Two coupled potential curves

(a) A particle on the line with two internal states has H = −d²/dx² + [[V₁, C], [C, V₂]] (ħ²/2m = 1), with V₁ = x² + 4x, V₂ = 9x² − x and C = 5x. Enclose its lowest energy E₀.
(b) As in (a), with V₂ = 9x² − 4x.
(c) As in (a), with V₂ = 9x² − 6x.

Bounds are rounded outwards (lower ones down, upper ones up). Gaps and percentages come from the rounded numbers as printed.

(a) Each channel obeys −d²/dx² ≥ W′ − W² with a W of its own. So with Uᵢ = Vᵢ + Wᵢ′ − Wᵢ², H ≥ E if U₁ > E and (U₁ − E)(U₂ − E) ≥ C² everywhere.

Take W₁ = W₂ = 7x/8 + 29/16, and E = −11/2. Then
  U₁ − E = 15x²/64 + 53x/64 + 791/256 = (15/64)(x + 53/30)² + 283/120
  U₂ − E = 527x²/64 − 267x/64 + 791/256
  (U₁ − E)(U₂ − E) − C² = 7905x⁴/4096 + 11963x³/2048 − 18741x²/8192 − 84637x/8192 + 625681/65536 = (7905/4096)(x² + 11963x/7905 − 7/4)² + (1/1216)(x − 133/2)² + 27791x²/600780
so E₀ ≥ −11/2 = −5.5.

Upper bound. Put exp(−a(x − bᵢ)²/2) in channel i, with overlap exp(−a(b₁ − b₂)²/4). For a = 1, b₁ = −9/4 and b₂ = −2, the channels' energies are 1/2 + 1/2 − 63/16 = −47/16 and 1/2 + 9/2 + 38 = 43, and their coupling is −85e^(−1/64)/8. So E₀ ≤ 641/32 − √((735/32)² + 7225e^(−1/32)/64) < −5.207.

So −5.500 ≤ E₀ ≤ −5.207, a gap of 27% of the height above the lower adiabatic curve's minimum (1.07). Numerically (uncertified) E₀ ≈ −5.2171. On the same scale the lower bound misses it by 26%, and the upper by 0.94%.

(b) Take W₁ = W₂ = 3x/4 + 3/2, and E = −27/5. Then
  U₁ − E = 7x²/16 + 7x/4 + 39/10 = (7/16)(x + 2)² + 43/20
  U₂ − E = 135x²/16 − 25x/4 + 39/10
  (U₁ − E)(U₂ − E) − C² = 945x⁴/256 + 385x³/32 − 53x²/40 − 351x/20 + 1521/100 = (945/256)(x² + 44x/27 − 8/5)² + (739/1080)(x + 918/739)² + 173817/36950
so E₀ ≥ −27/5 = −5.4.

For a = 1, b₁ = −9/4 and b₂ = −2, the channels' energies are 1/2 + 1/2 − 63/16 = −47/16 and 1/2 + 9/2 + 44 = 49, and their coupling is −85e^(−1/64)/8. So E₀ ≤ 737/32 − √((831/32)² + 7225e^(−1/32)/64) < −4.965.

So −5.400 ≤ E₀ ≤ −4.965, a gap of 41% of the height above the lower adiabatic curve's minimum (1.06). Numerically (uncertified) E₀ ≈ −4.9709. On the same scale the lower bound misses it by 40%, and the upper by 0.56%.

(c) Take W₁ = W₂ = 2x/3 + 4/3, and E = −16/3. Then
  U₁ − E = 5x²/9 + 20x/9 + 38/9 = (5/9)(x + 2)² + 2
  U₂ − E = 77x²/9 − 70x/9 + 38/9
  (U₁ − E)(U₂ − E) − C² = 385x⁴/81 + 1190x³/81 − 103x²/27 − 1900x/81 + 1444/81 = (385/81)(x² + 17x/11 − 8/5)² + (38/891)(x + 11/19)² + 43438/7695
so E₀ ≥ −16/3 > −5.3334.

Take W₁ = 5x/6 + 11/6 and W₂ = x/4 + 1/4, and E = −41/8. Then
  U₁ − E = 11x²/36 + 17x/18 + 187/72 = (11/36)(x + 17/11)² + 493/264
  U₂ − E = 143x²/16 − 49x/8 + 85/16
  (U₁ − E)(U₂ − E) − C² = 1573x⁴/576 + 473x³/72 − 6853x²/1152 − 697x/64 + 15895/1152 = (1573/576)(x² + 172x/143 − 2)² + (15335/14976)(x + 3367/3067)² + 482881/294432
so E₀ ≥ −41/8 = −5.125.

For a = 1, b₁ = −9/4 and b₂ = −2, the channels' energies are 1/2 + 1/2 − 63/16 = −47/16 and 1/2 + 9/2 + 48 = 53, and their coupling is −85e^(−1/64)/8. So E₀ ≤ 801/32 − √((895/32)² + 7225e^(−1/32)/64) < −4.8295.

So −5.1250 ≤ E₀ ≤ −4.8295, a gap of 28% of the height above the lower adiabatic curve's minimum (1.06). Numerically (uncertified) E₀ ≈ −4.83426. On the same scale the lower bounds −5.3334 and −5.1250 miss it by 47% and 27%, and the upper by 0.45%.